Weighted cluster bounds for the ionic t–V model on a two-dimensional net with 14-rings and six sites per cell at n = 1/3

Spinless fermions move on an infinite two-dimensional lattice with sites A, B, C, D, E and F in each cell. Each cell's bonds, with the far end's cell offset in brackets, are of six types:
  α: A–F
  β: B–D, D–B(1,0)
  γ: C–E
  δ: C–F
  ζ: D–E
  θ: B–A(1,1)
Coordination numbers are 2 for A, C, E and F, and 3 for B and D.

  H = Σ_bonds [−t T_ij + V n_i n_j] + Σ_sites ε n_i,

with T_ij = c†_i c_j + h.c. and n_i = c†_i c_i. Here t = 1 and V = 4; ε = 0.25 on A, C and D; ε = −0.25 on B, E and F. There are n = 1/3 fermions per site, or 2 per cell, and e is the ground-state energy per site. How well do clusters of 2 to 14 sites bound e from below?

Bounds are rounded outwards (lower ones down, upper ones up), and levels are rounded down unless marked “about”; a tiny safety margin can shift even round values. Gaps and percentages come from the printed numbers.

Single bonds. Sharing each site's terms equally among its bonds writes H − μ Σ n_i, with μ = −2, as a sum of two-site operators h.
  α, 1 per cell (1 = A, 2 = F): h = −T_12 + 4 n_1 n_2 + 1.125 n_1 + 0.875 n_2. Its lowest level, with one fermion, is 1 − 0.125√65 ≥ −0.0078.
  β, 2 per cell (1 = B, 2 = D): h = −T_12 + 4 n_1 n_2 + (7/12) n_1 + 0.75 n_2. Its lowest level, with one fermion, is 2/3 − (1/12)√145 ≥ −0.3368.
  γ, 1 per cell (1 = C, 2 = E): the same h as α.
  δ, 1 per cell (1 = C, 2 = F): the same h as α.
  ζ, 1 per cell (1 = D, 2 = E): h = −T_12 + 4 n_1 n_2 + 0.75 n_1 + 0.875 n_2. Its lowest level, with one fermion, is 0.8125 − 0.0625√257 ≥ −0.1895.
  θ, 1 per cell (1 = B, 2 = A): h = −T_12 + 4 n_1 n_2 + (7/12) n_1 + 1.125 n_2. Its lowest level, with one fermion, is 41/48 − (1/48)√2473 ≥ −0.1819.
A cell has ⟨Σ n_i⟩ = 2, so e ≥ [−0.0078 + 2 × (−0.3368) − 0.0078 − 0.0078 − 0.1895 − 0.1819 − 2 × 2]/6 ≥ −0.8448.

Upper bounds come from trial states. Uncorrelated sites, filled at random so as to minimize just the on-site terms, have energy −1/12. A Hartree–Fock state with about equal densities on equivalent sites gives e ≤ −0.4470. Separate strips holding 20/21 of the bonds, in matrix-product states of bond dimension 120, give e ≤ −0.4714. A gap is the distance from a lower bound to −0.4714, relative to the energy −1/12 + 0.4714 ≈ 0.3881 gained over the uncorrelated sites.

Anderson's clusters. Averaging a ground state over the lattice's symmetries keeps its energy and gives equivalent terms equal means. So if a cluster operator h has the same total coefficient, for each type of term, as one cell of H − μ Σ n_i, then 6e − 2μ = ⟨h⟩, which is at least the lowest level λ of h over all sectors of particle number. Each bound has its own best μ, and a cluster's means refer to a mixture of the lowest states of h with the right density. Several clusters (I, II, …) may share h, and then their λ add. In equal sharing, each of them counts once for every symmetric copy that it has per cell. The table gives the lower bound on e when each total is shared equally, and when the shares are optimized. Sites are named by position, so B10 is site B of cell (1,0).
row | sites | shape | bonds | largest sector | equal weights | optimized | gap | seconds
(a) | A00 C00 F00; C00 D00 E00; B00 D00 A11 | path; path; path | 1α 1δ; 1γ 1ζ; 1β 1θ | 3 | −0.8182 | −0.7990 | 84% | <0.1
(b) | A00 C00 E00 F00; B00 D00 E00 A11; B00 D00 B10 D10 | path; path; path | 1α 1γ 1δ; 1β 1ζ 1θ; 3β | 6 | −0.6755 | −0.6455 | 45% | 0.1
(c) | A00 C00 D00 E00 F00; D00 B10 D10 A21 F21; B00 C00 D00 E00 B10 | path; tree; tree | 1α 1γ 1δ 1ζ; 1α 2β 1θ; 2β 1γ 1ζ | 10 | −0.6359 | −0.5690 | 25% | 0.2
(d) | B00 A11 C11 D11 E11 F11; B00 D00 E00 B10 D10 A21 | path; tree | 1α 1γ 1δ 1ζ 1θ; 3β 1ζ 1θ | 20 | −0.6067 | −0.5590 | 23% | 0.2
(e) | B00 C00 D00 E00 F00 A11 F11; B00 D00 B10 D10 A21 C21 F21 | path; tree | 1α 1β 1γ 1δ 1ζ 1θ; 1α 3β 1δ 1θ | 35 | −0.6232 | −0.5835 | 29% | 0.4
(f) | B00 D00 A11 C11 D11 E11 F11; B00 C00 D00 E00 B10 D10 A21 | path; tree | 1α 1β 1γ 1δ 1ζ 1θ; 3β 1γ 1ζ 1θ | 35 | −0.6073 | −0.5450 | 19% | 0.4
(g) | B00 C00 D00 E00 F00 B10 A11 F11; D00 E00 B10 D10 E10 A21 C21 F21 | tree; tree | 1α 2β 1γ 1δ 1ζ 1θ; 1α 2β 1δ 2ζ 1θ | 70 | −0.6118 | −0.5670 | 25% | 0.5
(h) | B00 A11 B11 C11 D11 E11 F11 B21; D00 B10 D10 A21 C21 D21 E21 F21 | tree; tree | 1α 2β 1γ 1δ 1ζ 1θ; 1α 2β 1γ 1δ 1ζ 1θ | 70 | −0.6000 | −0.5458 | 19% | 0.5
(i) | B00 C00 D00 E00 F00 B10 D10 A21 F21; B00 D00 B10 A11 C11 F11 A21 C21 F21 | tree; path | 1α 3β 1γ 1δ 1ζ 1θ; 2α 2β 2δ 2θ | 126 | −0.5854 | −0.5499 | 20% | 0.6
(j) | B00 C00 D00 E00 F00 B10 D10 A21 F21; B00 C00 D00 E00 B10 D10 A21 C21 F21 | tree; tree | 1α 3β 1γ 1δ 1ζ 1θ; 1α 3β 1γ 1δ 1ζ 1θ | 126 | −0.5936 | −0.5459 | 19% | 0.9
(k) | B00 C00 D00 E00 F00 B10 D10 A21 C21 F21 | tree | 1α 3β 1γ 2δ 1ζ 1θ | 252 | −0.5570 | −0.5418 | 18% | 0.4
(l) | A00 B00 C00 D00 E00 F00 B10 C10 D10 E10 A21 F21 | tree | 2α 3β 2γ 1δ 2ζ 1θ | 924 | −0.6107 | −0.5313 | 15% | 2
(m) | A00 B00 C00 D00 E00 F00 B10 D10 A21 C21 E21 F21 | tree | 2α 3β 2γ 2δ 1ζ 1θ | 924 | −0.5848 | −0.5208 | 13% | 1
(n) | B00 D00 B10 A11 C11 D11 E11 F11 A21 B21 C21 D21 E21 F21 | 14-ring | 2α 4β 2γ 2δ 2ζ 2θ | 3432 | −0.5625 | −0.5622 | 23% | 3
(o) | B00 D01 A11 B11 C11 D11 E11 F11 B21 A22 C22 D22 E22 F22 | tree | 2α 3β 2γ 2δ 2ζ 2θ | 3432 | −0.5627 | −0.5159 | 11% | 11
With equal weights (e), (f), (g), (l), (m), (n) and (o) each lose to some smaller cluster. Optimized, (f) with 7 sites beats every equal-weight row. At equal size, optimized (o) beats (n) despite having fewer bonds.

Number the sites as listed, from 1. Row (a) has bonds α 13, δ 23 in I, γ 13, ζ 23 in II and β 12, θ 13 in III. In its certificate, at μ = −1.82, h is the sum over rows of the coefficient times the average of the operators.
operators | equal share | mean at equal shares (uncertified) | optimized coefficient, rounded
n_i on A, total 2.07:
  I: n_1 | 1/3 | 0.46 | 1.4
  III: n_3 | 2/3 | 0.11 | 0.67
n_i on C, total 2.07:
  I: n_2 | 1/2 | 0.21 | 1.17
  II: n_1 | 1/2 | 0.21 | 0.9
n_i on D, total 2.07:
  II: n_2 | 1/3 | 0.46 | 0.73
  III: n_2 | 2/3 | 0.43 | 1.34
The terms that leave no choice add −T_13 − T_23 + 4 n_1 n_3 + 4 n_2 n_3 + 1.57 n_3 on I; −T_13 − T_23 + 4 n_1 n_3 + 4 n_2 n_3 + 1.57 n_3 on II; −2 T_12 − T_13 + 8 n_1 n_2 + 4 n_1 n_3 + 1.57 n_1 on III.
With 0, 1, 2, … fermions the lowest levels are about 0.000, 0.0005, 2.15, 12.14 on I; 0.00, −0.275, 1.24, 11.20 on II; 0.00, −0.879, 1.13, 15.58 on III. The proved minima give e ≥ [−0.0001 − 0.2755 − 0.8787 − 1.82 × 2]/6 ≥ −0.7991. A separate certificate, not shown, has less rounded coefficients, and its own minima over all particle numbers give −0.7990. Equal weights let ⟨n_1⟩ in I exceed ⟨n_3⟩ in III by 0.35, and the optimum brings both to about 0.19.

Reweighting (a) gains 0.0192, or 5.5% of its gap at equal weights.

The gap 0.3276 of (a) splits among the terms of H by the difference of their uncertified means:
term | coefficient per site | mean in the bound | in the best trial state | part of the gap
T_ij on α bonds | −1/6 | 0.5218 | 0.7043 | −0.0304
T_ij on β bonds | −1/3 | 0.8090 | 0.2020 | 0.2023
T_ij on γ bonds | −1/6 | 0.6270 | 0.5447 | 0.0137
T_ij on δ bonds | −1/6 | 0.6237 | 0.3521 | 0.0453
T_ij on ζ bonds | −1/6 | 0.7333 | 0.5458 | 0.0313
T_ij on θ bonds | −1/6 | 0.5787 | 0.4381 | 0.0234
n_i n_j on β bonds | 4/3 | 0.0000 | 0.0107 | 0.0143
n_i n_j on γ bonds | 2/3 | 0.0000 | 0.0102 | 0.0068
n_i n_j on δ bonds | 2/3 | 0.0000 | 0.0152 | 0.0101
n_i n_j on ζ bonds | 2/3 | 0.0000 | 0.0075 | 0.0050
n_i n_j on θ bonds | 2/3 | 0.0000 | 0.0077 | 0.0051
n_i on A | 1/24 | 0.1866 | 0.3695 | 0.0076
n_i on B | −1/24 | 0.4486 | 0.2312 | 0.0091
n_i on D | 1/24 | 0.3648 | 0.2039 | −0.0067
n_i on E | −1/24 | 0.3686 | 0.5621 | −0.0081
Three smaller terms, not listed, make up −0.0013. These approximate parts add up to 0.3275.

Result: −0.5159 ≤ e ≤ −0.4714, a gap of 11%. The lower bound comes from row (o), by a separate certificate that is not shown. The best mean-field energy found, −0.4470, is too high by 0.0244 to 0.0689.